Stability against breakup of charges (+3, +3, −2, −2, −2) of masses (10, 10, 1.5, 1.5, 1)

Five point charges move in continuous three-dimensional space, with H = Σ pᵢ²/2mᵢ + Σᵢ<ⱼ qᵢqⱼ/rᵢⱼ and ħ = 1. Particles 1 to 5 have charges +3, +3, −2, −2, −2 and masses 10, 10, 1.5, 1.5, 1. E is the bottom of the spectrum, at zero total momentum, with identical particles symmetric in space. Labels such as 13 name groups of particles. Is there a bound state, and by how much?

All bounds are rounded outwards (lower ones down, upper ones up). Percentages come from the printed numbers and, except the first trial function's, are rounded down.

By the HVZ theorem the continuum starts at the lowest breakup into two fragments. A trial energy proves binding only against lower bounds on those. A fragment with no attraction counts as 0, and a pair with attraction −g/r and ν = 1/mᵢ + 1/mⱼ has −g²/(2ν). Triples are bounded below by a verified local energy (Barta) or by their pairs, and quadruples by a splitting into triples. Upper bounds come from Gaussians or from their own breakups. Rounded outwards:
13, 14, 23, 24: g = 6, ν = 23/30, energy [−23.479, −23.478]
15, 25: g = 6, ν = 1.1, energy [−16.364, −16.363]
123, 124: [−23.517, −23.478], not shown to be below its pair 13
125: [−16.386, −16.363], not shown to be below its pair 15
134, 234: [−30.513, −30.394], at least 29% below its pair 13
135, 145, 235, 245: [−26.819, −26.687], at least 13% below its pair 13
1234: [−53.163, −46.956]
1235, 1245: [−45.348, −39.841]
1345, 2345: [−32.044, −30.394]

The breakups, up to symmetry, are:
fragments | their charges | energy
135 + 24 | −1, +1 | [−50.298, −50.165]
1234 + 5 | +2, −2 | [−53.163, −46.956]
134 + 25 | −1, +1 | [−46.877, −46.757]
1235 + 4 | +2, −2 | [−45.348, −39.841]
1345 + 2 | −3, +3 | [−32.044, −30.394]
123 + 45 | +4, −4 | [−23.517, −23.478]
125 + 34 | +4, −4 | [−16.386, −16.363]
345 + 12 | −6, +6 | 0
The threshold is in [−53.163, −50.165]. If the lowest breakup has oppositely charged fragments, their 1/r tail binds them. Here every breakup is of that type. So the system is bound whatever a trial function gives.

A first trial function is exp(−Σ aᵢⱼrᵢⱼ²), with a₁₃ = a₁₄ = a₂₃ = a₂₄ = 6.2, a₁₅ = a₂₅ = 2.6 and the rest zero. Its kinetic energy is (3/2)Σaν ≈ (3/2)(4 × 6.2 × 23/30 + 2 × 2.6 × 1.1) ≈ 37.1. Each ⟨1/r⟩ is √(8/(πΩ)), where Ω is the pair's resistance in a network of conductances aᵢⱼ: Ω₁₂ = 0.1333, Ω₁₃ = Ω₁₄ = Ω₂₃ = Ω₂₄ = 0.1140, Ω₁₅ = Ω₂₅ = 0.2256, Ω₃₄ = 0.1613, Ω₃₅ = Ω₄₅ = 0.2730. The potential energy is 9 × 4.371 − 24 × 4.726 − 12 × 3.360 + 4 × 3.973 + 8 × 3.054 ≈ −74.1. The total, about −37.0, is 30% short of −53.163.

Sums of such Gaussians, symmetrized and with every aᵢⱼ locally optimized as a random search adds terms, under a growing cap on their widths, give in ball arithmetic the upper bounds U. Margins are relative, and rounded down.
Gaussians | U | margin below −53.163 | below −50.165 (no proof) | seconds
1 | −46.3 | −13.0% | −7.71% | 0.03
4 | −53.5 | 0.633% | 6.64% | 0.1
12 | −55.6 | 4.58% | 10.8% | 0.7
35 | −56.468 | 6.21% | 12.5% | 2.2
100 | −56.618 | 6.49% | 12.8% | 7.0
300 | −56.642 | 6.54% | 12.9% | 36

U first passes −53.163 with four Gaussians. The system is bound, by at least 3.47. A separate splitting of H into triples gives E ≥ −79.75, so the binding energy is at most 29.6.

In the last trial state (⟨1/r⟩ is rounded so as to raise the energy, and ⟨r⟩ is uncertified):
pairs | qᵢqⱼ | ⟨1/r⟩ | ⟨r⟩ | ⟨r⟩ of the pair alone
12 | +9 | 3.6343 | 0.316 | –
13, 14, 23, 24 | −6 | 5.6836 | 0.270 | 0.192
15, 25 | −6 | 4.0992 | 0.361 | 0.275
34 | +4 | 3.6830 | 0.356 | –
35, 45 | +4 | 3.1092 | 0.425 | –